Bottom of the lowest band, from local energies, in a one-dimensional lattice with a centre of inversion

A particle in the infinite continuum has H = −∇² + V, where

V = 0.8 C₁ − C₂ + 0.6 C₃
C₁ = cos 2x
C₂ = cos 3x
C₃ = cos 5x

Here x is the position times the lattice's wave number b, and energies are in units of ħ²b²/2m. Bound the least energy E₀, which is measured from V's mean.

Bounds are rounded outwards (lower ones down, upper ones up). Percentages come from the printed numbers.

Term by term V ≥ −(0.8×1 + 1×1 + 0.6×1) = −2.4, and subdividing the cell proves V ≥ v = −2.07. To improve on E₀ ≥ −2.07, write H = (∇ + ∇S)†·(∇ + ∇S) + ε, with S real and periodic. Here ε = V + ∇²S − |∇S|² is the local energy of exp(−S). The first term is nonnegative and annihilates exp(−S), so min ε ≤ E₀ ≤ max ε (Barta).

Build S from C₁, C₂ and C₃. Each symmetrized wave C below has −∇²C = tC, so its coefficient in ∇Cᵢ·∇Cⱼ is that in CᵢCⱼ times (tᵢ + tⱼ − t)/2.

wave | t | size at most
C₁ | 4 | 1
C₂ | 9 | 1
C₃ | 25 | 1
C₄ = cos x | 1 | 1
C₅ = cos 4x | 16 | 1
C₆ = cos 6x | 36 | 1
C₇ = cos 7x | 49 | 1
C₈ = cos 8x | 64 | 1
C₉ = cos 10x | 100 | 1

C₁² = 1/2 + (1/2) C₅, so |∇C₁|² = 2 − 2 C₅
C₁C₂ = (1/2) C₄ + (1/2) C₃, so ∇C₁·∇C₂ = 3 C₄ − 3 C₃
C₁C₃ = (1/2) C₂ + (1/2) C₇, so ∇C₁·∇C₃ = 5 C₂ − 5 C₇
C₂² = 1/2 + (1/2) C₆, so |∇C₂|² = 9/2 − (9/2) C₆
C₂C₃ = (1/2) C₁ + (1/2) C₈, so ∇C₂·∇C₃ = (15/2) C₁ − (15/2) C₈
C₃² = 1/2 + (1/2) C₉, so |∇C₃|² = 25/2 − (25/2) C₉

For S = s₁C₁ + s₂C₂ + s₃C₃, ε has mean −2 s₁² − 4.5 s₂² − 12.5 s₃², and its terms include C₁ times 0.8 − 4 s₁ − 15 s₂s₃, C₂ times −1 − 9 s₂ − 10 s₁s₃ and C₃ times 0.6 − 25 s₃ + 6 s₁s₂.

The coefficients 0.2, −1/9 and 0.024 would make ∇²S cancel V. Tuned for a term-by-term estimate, S = 0.2 C₁ − 0.11 C₂ + 0.019 C₃ gives
ε = −0.1389625 + 0.03135 C₁ − 0.048 C₂ − 0.007 C₃ + 0.132 C₄ + 0.08 C₅ + 0.05445 C₆ + 0.038 C₇ − 0.03135 C₈ + 0.0045125 C₉.
The waves add up to at most 0.4267 in size, so E₀ ≥ −0.566.

Tuned for the true minimum, S = 0.19 C₁ − 0.12 C₂ + 0.015 C₃ gives
ε = −0.1398125 + 0.067 C₁ + 0.0515 C₂ + 0.0882 C₃ + 0.1368 C₄ + 0.0722 C₅ + 0.0648 C₆ + 0.0285 C₇ − 0.027 C₈ + 0.0028125 C₉.
At x = π, ε ≈ −0.265, and subdivision proves −0.266 ≤ ε ≤ 0.35 everywhere.

Since min ε is concave in S, it can be maximized numerically, and then proved by subdivision. The listed waves join S in order of their terms' sizes in the last ε above. The shortfall is measured from the upper end of −0.15719375 ≤ E₀ ≤ −0.15719374, which Ritz's method and a Schur complement give in 55 fully symmetric functions (the ground state is positive, so it has that symmetry).

waves in S | rounded coefficients of C₁, C₂, C₃ | E₀ ≥ | relative shortfall | time
C₁, C₂ and C₃ | 0.19, −0.12, 0.015 | −0.2504 | 59% | 10 ms
+ C₄, C₅ | 0.21, −0.11, 0.016 | −0.2311 | 47% | 9 ms
+ C₆, C₇, C₈, C₉ | 0.22, −0.11, 0.018 | −0.1594 | 1.4% | 16 ms
+ 9 more from the previous row's ε | 0.22, −0.11, 0.018 | −0.1571949 | 0.00074% | 29 ms

Add one wave to C₁, C₂ and C₃ and optimize again. C₄ with a rounded coefficient of 0.059 gives E₀ ≥ −0.2422 (removing 8.8% of the shortfall), C₆ with 0.00092 gives −0.2475 (3.1%), C₇ with 0.00026 gives −0.2476 (3.0%) and C₈ with −0.00049 gives −0.2231 (29%). C₅ and C₉ each remove little or nothing.

Second-order perturbation theory gives −0.8²×(1/2)/4 − 1²×(1/2)/9 − 0.6²×(1/2)/25 ≈ −0.1428, which is provably too high, by about 9.2% of |E₀|.